The anatomy of a DQG certificate for triplet HBC, (8e, 9o)

The model geometry, chosen for the triplet, is linear, with these bond lengths in Å: B–C 1.45; B–H 1.19. H is the Coulomb Hamiltonian of 8 electrons in the 9 natural orbitals of a ³A₂ CASSCF/cc-pVTZ solution, with 2 inner orbitals (2 a₁) kept full. This finite model is defined by its integrals in double precision, and its lower bounds say nothing about the continuum.

Orbitals (C2v labels; main atomic weights):
1 (a₁): σ(B–C); B 2s 39%, C 2s 30%, C 2p 15%
2 (a₁): σ(B–H); B 2p 46%, H 1s 37%
3 (a₁): σ on C; C 2p 51%, C 2s 45%
4 (b₁), 5 (b₂): π(B–C); C 2p 56%, B 2p 43%
6 (b₁), 7 (b₂): π*(B–C); B 2p 52%, C 2p 43%
8 (a₁): σ*(B–C, B–H); B 2s 50%, H 1s 22%
9 (a₁): σ*(B–C, B–H); B 2p 42%, H 1s 30%

The determinant Φ with occupations |222110000⟩ and unpaired spins up lies at −62.9653 hartree. E is H's lowest triplet eigenvalue, in millihartree (mEh) from there, and −E will be called the correlation energy. Which spin and symmetry blocks of the D, Q and G conditions carry the lower bound, and which squares hold its slack?

Energy bounds are rounded outwards (lower ones down, upper ones up). The gaps and percentages that follow come from the printed numbers, except the channels' shares in Φ and Ψ, which are rounded to add up to 100%.

⟨H⟩ is linear in the one- and two-electron density matrices (the moments), so its minimum under conditions that every state obeys is a lower bound, here certified in interval arithmetic. The minimizing moments are called the optimum. With annihilators a, occupations n = a†a and their total N, ⟨B†B⟩ ≥ 0 for any linear combination B of monomials aa (D), a†a† (Q) or a†a (G). For aaa (T1) or a†aa (T2), the three-electron terms cancel in ⟨B†B + BB†⟩ ≥ 0. T2′ is ⟨B†B + CC†⟩ ≥ 0, where C is of type a†aa and B adds single annihilators to it. The moments are averaged over the triplet (Φ's and Ψ's below, too), and obey the sum rules ⟨S²⟩ = 2 and ⟨X(N − 8)⟩ = 0 for X = 1 or a†a. So the 8 electrons form 9 singlet and 19 triplet pairs, and the 10 holes 14 and 31. The singlet operators are P(p,q) = (a_p↑a_q↓ + a_q↑a_p↓)/√2, P(p,p) = a_p↑a_p↓ and C(p,q) = (a†_p↑a_q↑ + a†_p↓a_q↓)/√2, and the triplets are represented by R(p,q) = a_p↑a_q↑ and M(p,q) = a†_p↑a_q↓. Each condition thus splits into a singlet and a triplet channel, which are matrices with a row for each operator.

Full CI (1,880 ³A₂ functions) gives a state Ψ with the leading weights |222110000⟩ 0.934, |222001100⟩ 0.0085, |220112000⟩ 0.0052, |220110200⟩ 0.0052, |220211000⟩ 0.0036, |220120100⟩ 0.0036 and occupations 1.978, 1.977, 1.946, 0.991, 0.991, 0.036, 0.036, 0.030, 0.014. Another triplet lies only about 18 mEh higher, so an optimum may resemble a mixture of states more than Ψ. Ψ proves E ≤ −81.50 and is numerically exact, so a lower bound's gap to that is its own slack. DQG gives E ≥ −135.9 in 0.5 s, a gap of 54.4 mEh, or 67% of the correlation energy.

The multipliers found write H − L = Σ w B†B, with L the bound and w ≥ 0 in mEh, up to the sum rules and the spin average. So in Φ the squares add up to −L = 135.9 mEh. These are the largest, with the leading terms of each normalized B (all such details are uncertified).
block | terms of B that annihilate Φ | its other terms | w | ⟨B†B⟩ in Φ | product
G singlet A₁ | 0.35 C(4,6) + 0.35 C(5,7) + 0.28 C(1,8) + … | −0.28 C(3,3) + 0.28 C(2,2) + 0.16 C(6,4) + 0.16 C(7,5) + 0.06 C(8,1) + … | 1373 | 0.035 | 48.1
D singlet A₁ | 0.49 P(6,6) + 0.49 P(7,7) + 0.46 P(9,9) + … | 0.16 P(3,3) + 0.09 P(1,1) + 0.06 P(2,2) + … | 268 | 0.037 | 9.92
Q singlet A₁ | 0.63 P†(3,3) + 0.41 P†(1,3) + 0.30 P†(1,2) + … | −0.15 P†(4,6) − 0.15 P†(5,7) + 0.08 P†(6,6) + 0.08 P†(7,7) + 0.04 P†(8,9) + … | 257 | 0.037 | 9.51
G triplet A₁ | 0.76 M(2,9) − 0.43 M(2,8) + 0.31 M(1,8) + … | 0.07 M(8,2) − 0.06 M(9,2) − 0.04 M(6,4) − 0.04 M(7,5) − 0.03 M(8,1) + … | 725 | 0.012 | 8.70
That is 56% of the sum.

In Ψ they add up to the gap, and the bound would be exact if every B annihilated Ψ. These are the largest there.
block | terms of B that annihilate Φ | its other terms | w | ⟨B†B⟩ in Ψ | product
G singlet A₁ | 0.35 C(4,6) + 0.35 C(5,7) + 0.28 C(1,8) + … | −0.28 C(3,3) + 0.28 C(2,2) + 0.16 C(6,4) + 0.16 C(7,5) + 0.06 C(8,1) + … | 1373 | 0.0061 | 8.38
G triplet A₁ | 0.70 M(1,3) + 0.30 M(6,6) + 0.30 M(7,7) + … | 0.05 M(6,4) + 0.05 M(7,5) + … | 360 | 0.0096 | 3.46
G singlet B₁ | 0.64 C(3,6) − 0.58 C(1,4) − 0.22 C(3,4) + … | 0.12 C(6,3) − 0.11 C(4,1) − 0.06 C(4,3) + 0.03 C(9,4) + 0.03 C(6,2) + … | 320 | 0.0071 | 2.27
G singlet B₂ | 0.64 C(3,7) − 0.58 C(1,5) − 0.22 C(3,5) + … | 0.12 C(7,3) − 0.11 C(5,1) − 0.06 C(5,3) + 0.03 C(9,5) + 0.03 C(7,2) + … | 320 | 0.0071 | 2.27
That is 30% of the sum.

Each channel's share of those two sums, over all its squares before rounding, and the bound without it:
channel | rows | in Φ | in Ψ | E ≥ without it | factor on the gap
D singlet | 45 | 15% | 13% | −155.2 | ×1.35
D triplet | 36 | 1% | 12% | −147.1 | ×1.21
Q singlet | 45 | 12% | 13% | −163.3 | ×1.50
Q triplet | 36 | < 1% | < 1% | −135.9 | ×1.00
G singlet | 81 | 59% | 43% | −1234 | ×21.2
G triplet | 81 | 13% | 19% | −155.3 | ×1.36

Without the G singlet, the optimum violates G, for example on orbitals 1 [σ(B–C)] and 2 [σ(B–H)]. Take B₁ = a†₁↑a₂↑ and B₂ = a†₁↓a₂↓.
rounded mean of | Ψ | optimum
B₁†B₁ = (1−n₁↑)n₂↑ = n₂↑ − n₁↑n₂↑ | 0.011 | −0.006
B₂†B₂ = (1−n₁↓)n₂↓ = n₂↓ − n₁↓n₂↓ | 0.011 | −0.006
B₁†B₂ = a†₂↑a₁↑a†₁↓a₂↓ = −a†₁↓a†₂↑a₂↓a₁↑ | 0.001 | −0.111
The last column's −0.006 for B₁ is already impossible, and the cross term makes it worse. For B = B₁ + B₂, ⟨B†B⟩ = −0.006 − 0.006 − 2×0.111 = −0.234, against 0.024 in Ψ.

Without the Q singlet, the optimum violates Q, for example on orbital 3 [σ on C]. For B = a†₃↑a†₃↓, B†B = (1−n₃↑)(1−n₃↓) = 1 − n₃↑ − n₃↓ + n₃↑n₃↓ has the mean 0.019 in Ψ, but −0.073 in that optimum.

Without the G triplet, the optimum violates G, for example on orbitals 6, 7 [π*(B–C)]. Take B₁ = a†₆↑a₆↓ and B₂ = a†₇↑a₇↓.
rounded mean of | Ψ | optimum
B₁†B₁ = (1−n₆↑)n₆↓ = n₆↓ − n₆↑n₆↓ | 0.012 | −0.007
B₂†B₂ = (1−n₇↑)n₇↓ = n₇↓ − n₇↑n₇↓ | 0.012 | −0.007
B₁†B₂ = a†₆↓a₆↑a†₇↑a₇↓ = a†₆↓a†₇↑a₇↓a₆↑ | 0.002 | −0.017
The last column's −0.007 for B₁ is already impossible, and the cross term makes it worse. For B = B₁ + B₂, ⟨B†B⟩ = −0.007 − 0.007 − 2×0.017 = −0.048, against 0.028 in Ψ.

Without the D singlet, the optimum violates D, for example on orbitals 4 [π(B–C)] and 6 [π*(B–C)]. Take B₁ = a₄↓a₄↑ and B₂ = a₆↓a₆↑.
rounded mean of | Ψ | optimum
B₁†B₁ = n₄↑n₄↓ | 0.008 | 0.146
B₂†B₂ = n₆↑n₆↓ | 0.006 | 0.022
B₁†B₂ = a†₄↑a†₄↓a₆↓a₆↑ | 0.000 | −0.108
In the last column the cross term's size exceeds the Cauchy–Schwarz limit √(0.146×0.022) = 0.057. For B = B₁ + 2B₂, ⟨B†B⟩ = 0.146 + 4×0.022 − 4×0.108 = −0.198, against 0.032 in Ψ.

Without the D triplet, the optimum violates D, for example on orbitals 4 [π(B–C)] and 6 [π*(B–C)]. For B = a₆↑a₄↑, B†B = n₄↑n₆↑ has the mean 0.007 in Ψ, but −0.010 in that optimum.

Dropping a single symmetry block of G gives these lower bounds, and factors on the gap.
symmetry | rows | singlet | triplet
A₁ | 33 | −1213 (×20.8) | −152.6 (×1.31)
A₂ | 8 | −138.9 (×1.06) | −135.9 (×1.00)
B₁ | 20 | −153.2 (×1.32) | −136.5 (×1.01)
B₂ | 20 | −153.2 (×1.32) | −136.5 (×1.01)

Adding three-index channels to DQG, one at a time:
added | rows | E ≥ | gap closed | seconds
T1 doublet | 240 | −112.9 | 42% | 1.5
T1 quartet | 84 | −131.8 | 7.5% | 0.9
T2′ doublet | 738 | −84.10 | 95% | 7.5
T2′ quartet | 324 | −120.1 | 29% | 1.1
all four | 1386 | −83.94 | 96% | 7.5